Bazley's bounds for two particles in a two-dimensional trap, with softened dipolar repulsion

Two particles in ℝ² have H = ½(p₁² + p₂² + r₁² + r₂²) + V in oscillator units, with V = 2/(1 + r³) at distance r. E is the lowest level with relative angular momentum 0 (as for bosons) and an unexcited centre of mass.

Bounds are rounded outwards (lower ones down, upper ones up). Gaps and other percentages come from the printed numbers.

Write the state as f(r) times the free exp(−r²/4). On f, H = 2 + K + V, and means ⟨…⟩ have the weight r exp(−r²/2). Here Krᵏ = k rᵏ − k² rᵏ⁻², so Kr² = −4 + 2r² and Kr⁴ = −16r² + 4r⁴. ⟨Krᵏ⟩ = 0 and ⟨r⟩ = μ = √(π/2) ≈ 1.253314 give ⟨r²⟩ = 2, ⟨r³⟩ = 3μ, ⟨r⁴⟩ = 8, ⟨r⁵⟩ = 15μ, ⟨r⁶⟩ = 48, ⟨r⁷⟩ = 105μ, ⟨r⁸⟩ = 384, ⟨r⁹⟩ = 945μ and ⟨r¹¹⟩ = 10395μ.

K has eigenfunctions f₀ = 1, f₁ = 1 − (1/2)r² and f₂ = 1 − r² + (1/8)r⁴, at 0, 2 and 4, and ⟨f₁²⟩ = ⟨1 − r² + (1/4)r⁴⟩ = 1 − 2 + 2 = 1 and ⟨f₂²⟩ = ⟨1 − 2r² + (5/4)r⁴ − (1/4)r⁶ + (1/64)r⁸⟩ = 1 − 4 + 10 − 12 + 6 = 1. If P projects on the first n, Schwarz's inequality gives Bazley's V ≥ P(PV⁻¹P)⁻¹P. K plus this smaller operator is an n × n matrix with all other levels untouched, so its levels are lower bounds. V⁻¹ = (1 + r³)/2 needs
⟨f₀|1 + r³|f₀⟩ = ⟨1 + r³⟩ = 1 + 3μ
⟨f₀|1 + r³|f₁⟩ = ⟨1 − (1/2)r² + r³ − (1/2)r⁵⟩ = 1 − 1 + 3μ − (15/2)μ = −(9/2)μ
⟨f₁|1 + r³|f₁⟩ = ⟨1 − r² + r³ + (1/4)r⁴ − r⁵ + (1/4)r⁷⟩ = 1 + (57/4)μ
⟨f₀|1 + r³|f₂⟩ = ⟨1 − r² + r³ + (1/8)r⁴ − r⁵ + (1/8)r⁷⟩ = (9/8)μ
⟨f₁|1 + r³|f₂⟩ = ⟨1 − (3/2)r² + r³ + (5/8)r⁴ − (3/2)r⁵ − (1/16)r⁶ + (5/8)r⁷ − (1/16)r⁹⟩ = −(207/16)μ
⟨f₂|1 + r³|f₂⟩ = ⟨1 − 2r² + r³ + (5/4)r⁴ − 2r⁵ − (1/4)r⁶ + (5/4)r⁷ + (1/64)r⁸ − (1/4)r⁹ + (1/64)r¹¹⟩ = 1 + (1947/64)μ.
Normalized, V⁻¹ ≈ [[2.380, −2.820, 0.7050], [−2.820, 9.430, −8.107], [0.7050, −8.107, 19.56]], which is inverted before rounding.
n = 1 gives the level 2/(1 + 3μ) ≈ 0.420 < 2, so E − 2 ≥ 0.420.
For n = 2, inverting and adding K gives [[0.651, 0.195], [0.195, 2.164]], with lowest eigenvalue 1.4075 − √(0.7565² + 0.195²) ≈ 0.626 < 4, so E − 2 ≥ 0.626.
For n = 3, inverting and adding K gives [[0.768, 0.320, 0.105], [0.320, 2.298, 0.112], [0.105, 0.112, 4.094]], with lowest eigenvalue 0.702 < 6, so E − 2 ≥ 0.701.

Rayleigh–Ritz in the same functions gives upper bounds. Here are the bounds on E − 2, with gaps relative to V's shift of this level, about 0.747.
n | lower | upper | gap
1 | 0.420 | 0.887 | 63%
2 | 0.626 | 0.758 | 18%
4 | 0.729 | 0.748 | 2.5%
8 | 0.74618 | 0.74670 | 0.070%
16 | 0.74649 | 0.74669 | 0.027%
32 | 0.746669 | 0.746681 | 0.0016%
The last step divides the gap by 0.027/0.0016 ≈ 17, and 93% of the rest is the lower bound's, measured from the middle of the final enclosure. Inner projections and Rayleigh–Ritz on 24 powers of r, odd ones included (0.28 s), give 0.7466801741 ≤ E − 2 ≤ 0.7466801768. Altogether 2.7466801741 ≤ E ≤ 2.7466801768.